Is the ground state in a magnetic field rotationally symmetric?

(a) A particle in the plane has H = −∇² − BL + B²r²/4 + v, with L its angular momentum, B = 10 and v = r²/4 + 1/r. Let E(m) be its lowest energy with L = m. Without a field the ground state has m = 0. Prove or refute that it still has.
(b) As in (a), with v = 4r² + 1/r.

Bounds are rounded outwards (lower ones down, upper ones up). Differences and percentages come from the rounded numbers as printed.

(a) For ψ = rᵐe^(imθ)f(r) with m ≥ 0, f is a radial function in 2m + 2 dimensions with V = v + B²r²/4 − mB, and E(−m) = E(m) + 2mB.

For m = 5, V = 101r²/4 − 50 + 1/r. The state f = e^(−a²r²/2) has ⟨rⁿ⁺²⟩/⟨rⁿ⟩ = (n + 12)/(2a²) and ⟨r⟩ = 693√π/(512a), and kinetic energy 6a². So ⟨H⟩ = 6a² + 303/(2a²) − 50 + 63√π·a/256, which has a minimum near a = 2.23, and a = 7/3 gives E(5) ≤ 98/3 + 2727/98 − 50 + 147√π/256 < 11.52.

For m = 0, V = 101r²/4 + 1/r. For real W(r), integrating ‖ψ′ + Wψ‖² by parts gives H = A†A + U, with A = d/dr + W and U = V + div W − W², where div W = W′ + W/r (it is enough to treat ψ that vanish near r = 0). As A†A ≥ 0, E(0) ≥ inf U, and a number lies under U if the difference can be written with no negative term. With W = ar, U = (101/4 − a²)r² + 2a + 1/r, and inf U is largest near a = 4.52. For W = 4r,
  div W = 8 and W² = 16r²
  U = 37r²/4 + 8 + 1/r
  r(U − 299/25) = 37r³/4 − 99r/25 + 1 = (r − 2/5)²(37r/4 + 1/5) + (36/5)(r − 11/30)² ≥ 0
so E(0) ≥ 299/25 = 11.96.

So the claim is false. Uncertified, the levels for m = 0 to 5 are 13.711, 12.054, 11.629, 11.436, 11.333 and 11.275. The proved E(0) − E(5) ≥ 11.96 − 11.52 = 0.44 is 18% of the numerical difference.

(b) For m = 1, V = 29r² − 10 + 1/r. The state f = e^(−a²r²/2) has ⟨rⁿ⁺²⟩/⟨rⁿ⟩ = (n + 4)/(2a²) and ⟨r⟩ = 3√π/(4a), and kinetic energy 2a². So ⟨H⟩ = 2a² + 58/a² − 10 + √π·a/2, which has a minimum near a = 2.27, and a = 7/3 gives E(1) ≤ 98/9 + 522/49 − 10 + 7√π/6 = 5090/441 + 7√π/6 < 13.61.

For m = 0, V = 29r² + 1/r. With W = br + a, U = (29 − b²)r² − 2abr + 2b − a² + (a + 1)/r, and inf U is largest near a = −0.435 and b = 5.39. For W = 43r/8 − 3/8,
  div W = 43/4 − 3/(8r) and W² = 1849r²/64 − 129r/32 + 9/64
  U = 7r²/64 + 129r/32 + 679/64 + 5/(8r)
  r(U − 69/5) = 7r³/64 + 129r²/32 − 1021r/320 + 5/8 = (r − 1/3)²(7r/64 + 341/6960) + (588/145)(r − 197/504)² ≥ 0
so E(0) ≥ 69/5 = 13.8.

So the claim is false. Uncertified, the levels for m = 0 to 3 are 14.571, 13.565, 13.842 and 14.361. The proved E(0) − E(1) ≥ 13.8 − 13.61 = 0.19 is 19% of the numerical difference.